A local energy with a node for a quartic potential in three dimensions

(a) A particle in three dimensions has H = −∇² + V with V = 4r⁴ + 2r³ + r²/2 (ħ²/2m = 1). E₀ < E₁ < … are its levels among radial states. Bound the excited level E₁.
(b) As in (a), with V = 4r⁴ + 2r³ + r².

Bounds are rounded outwards (lower ones down, upper ones up). Gaps and percentages come from the rounded numbers as printed.

(a) Here ∇²ψ = ψ″ + 2ψ′/r, with weight r².

Let ξ = P exp(−∫W dr) have one node. States that vanish at ξ's node form a subspace of codimension one, on which Barta's argument works on each side, so E₁ ≥ inf U with U = Hξ/ξ = V + div W − W² + (2WP′ − ∇²P)/P and div W = W′ + 2W/r. W is chosen to cancel the pole, and primes mean d/dr.

Take P = r − 2/3 and W = 9r/4. Then
  2WP′ − ∇²P = 9r/2 − 2/r = (9/2 + 3/r)(r − 2/3)
  V + div W − W² = 4r⁴ + 2r³ − 73r²/16 + 27/4
  U = 4r⁴ + 2r³ − 73r²/16 + 45/4 + 3/r
  r(U − 44/3) = 4r⁵ + 2r⁴ − 73r³/16 − 41r/12 + 3 = (r − 4/5)²(4r³ + 42r²/5 + 2527r/400 + 75/16) + 89r²/2000 + 301r/7500 ≥ 0
so E₁ ≥ 44/3 > 14.6.

Take P = r − 2/3 and W = 9r/2 − 3/2. Then
  2WP′ − ∇²P = 9r − 3 − 2/r = (9 + 3/r)(r − 2/3)
  V + div W − W² = 4r⁴ + 2r³ − 79r²/4 + 27r/2 + 45/4 − 3/r
  U = 4r⁴ + 2r³ − 79r²/4 + 27r/2 + 81/4
  U − 393/20 = 4r⁴ + 2r³ − 79r²/4 + 27r/2 + 3/5 = r(r − 23/20)²(4r + 56/5) + (18/25)(r − 41/45)² + 13/5625 ≥ 0
so E₁ ≥ 393/20 > 19.6.

Upper bound. The eigenvalues of H on any two-dimensional subspace, its Ritz values, lie above E₀ and E₁ in turn. Take φ = r² e^(−5r) and the orthogonal χ = (r − 7/10)φ. Matrix elements are taken as (g, Hh) = ∫(g′h′ + Vgh). Averaging over the normalized φ², ⟨rⁿ⁺¹⟩/⟨rⁿ⟩ = (n + 7)/10, so ⟨1/r²⟩ = 10/3, ⟨1/r⟩ = 5/3, ⟨r⟩ = 7/10, ⟨r²⟩ = 14/25, ⟨r³⟩ = 63/125, ⟨r⁴⟩ = 63/125, ⟨r⁵⟩ = 693/1250 and ⟨r⁶⟩ = 2079/3125. Then
  (φ, Hφ) = ⟨4r⁴ + 2r³ + r²/2 + 25 − 20/r + 4/r²⟩ = 252/125 + 126/125 + 7/25 + 25 − 100/3 + 40/3 = 1038/125
  (φ, Hχ) = ⟨4r⁵ − 4r⁴/5 − 9r³/10 − 7r²/20 + 25r − 85/2 + 20/r − 14/(5r²)⟩ = 1386/625 − 252/625 − 567/1250 − 49/250 + 35/2 − 85/2 + 100/3 − 28/3 = 103/625
  (χ, Hχ) = ⟨4r⁶ − 18r⁵/5 − 17r⁴/50 + 7r³/25 + 5049r²/200 − 65r + 225/4 − 91/(5r) + 49/(25r²)⟩ = 8316/3125 − 6237/3125 − 1071/6250 + 441/3125 + 35343/2500 − 91/2 + 225/4 − 91/3 + 98/15 = 5382/3125
  ‖χ‖² = ⟨r² − 7r/5 + 49/100⟩ = 14/25 − 49/50 + 49/100 = 7/100
The Ritz values solve (E − 1038/125)(E − 21528/875) = 42436/109375, so E₀ ≤ 14397/875 − √((7131/875)² + 42436/109375) < 8.3 and E₁ ≤ 14397/875 + √((7131/875)² + 42436/109375) < 24.7.

So 19.6 ≤ E₁ ≤ 24.7, a gap of 36% of the spacing E₁ − E₀ (14.0). Numerically (uncertified) E₁ ≈ 21.17. On the same scale the lower bounds 14.6 and 19.6 miss it by 47% and 11%, and the upper by 25%.

(b) Take P = r − 3/5 and W = 25r/9. Then
  2WP′ − ∇²P = 50r/9 − 2/r = (50/9 + 10/(3r))(r − 3/5)
  V + div W − W² = 4r⁴ + 2r³ − 544r²/81 + 25/3
  U = 4r⁴ + 2r³ − 544r²/81 + 125/9 + 10/(3r)
  r(U − 1231/81) = 4r⁵ + 2r⁴ − 544r³/81 − 106r/81 + 10/3 = (r − 1)²(4r³ + 10r² + 752r/81 + 7/18) + (1325/162)(r − 3/5)² ≥ 0
so E₁ ≥ 1231/81 > 15.1.

Take P = r − 2/3 and W = 13r/3 − 25/18. Then
  2WP′ − ∇²P = 26r/3 − 25/9 − 2/r = (26/3 + 3/r)(r − 2/3)
  V + div W − W² = 4r⁴ + 2r³ − 160r²/9 + 325r/27 + 3587/324 − 25/(9r)
  U = 4r⁴ + 2r³ − 160r²/9 + 325r/27 + 6395/324 + 2/(9r)
  r(U − 241/12) = 4r⁵ + 2r⁴ − 160r³/9 + 325r²/27 − 28r/81 + 2/9 = (98/729)(r − 9/7)² + 4r³(r − 1)² + 10r²(r − 49/45)² + 167r²/3645 ≥ 0
so E₁ ≥ 241/12 > 20.0.

Upper bound. Take φ = r² e^(−5r) and the orthogonal χ = (r − 7/10)φ. Averaging over the normalized φ², ⟨rⁿ⁺¹⟩/⟨rⁿ⟩ = (n + 7)/10, so ⟨1/r²⟩ = 10/3, ⟨1/r⟩ = 5/3, ⟨r⟩ = 7/10, ⟨r²⟩ = 14/25, ⟨r³⟩ = 63/125, ⟨r⁴⟩ = 63/125, ⟨r⁵⟩ = 693/1250 and ⟨r⁶⟩ = 2079/3125. Then
  (φ, Hφ) = ⟨4r⁴ + 2r³ + r² + 25 − 20/r + 4/r²⟩ = 252/125 + 126/125 + 14/25 + 25 − 100/3 + 40/3 = 1073/125
  (φ, Hχ) = ⟨4r⁵ − 4r⁴/5 − 2r³/5 − 7r²/10 + 25r − 85/2 + 20/r − 14/(5r²)⟩ = 1386/625 − 252/625 − 126/625 − 49/125 + 35/2 − 85/2 + 100/3 − 28/3 = 138/625
  (χ, Hχ) = ⟨4r⁶ − 18r⁵/5 + 4r⁴/25 − 21r³/50 + 2549r²/100 − 65r + 225/4 − 91/(5r) + 49/(25r²)⟩ = 8316/3125 − 6237/3125 + 252/3125 − 1323/6250 + 17843/1250 − 91/2 + 225/4 − 91/3 + 98/15 = 21983/12500
  ‖χ‖² = ⟨r² − 7r/5 + 49/100⟩ = 14/25 − 49/50 + 49/100 = 7/100
The Ritz values solve (E − 1073/125)(E − 21983/875) = 76176/109375, so E₀ ≤ 14747/875 − √((7236/875)² + 76176/109375) < 8.6 and E₁ ≤ 14747/875 + √((7236/875)² + 76176/109375) < 25.2.

So 20.0 ≤ E₁ ≤ 25.2, a gap of 37% of the spacing E₁ − E₀ (14.2). Numerically (uncertified) E₁ ≈ 21.62. On the same scale the lower bounds 15.1 and 20.0 miss it by 46% and 11%, and the upper by 25%.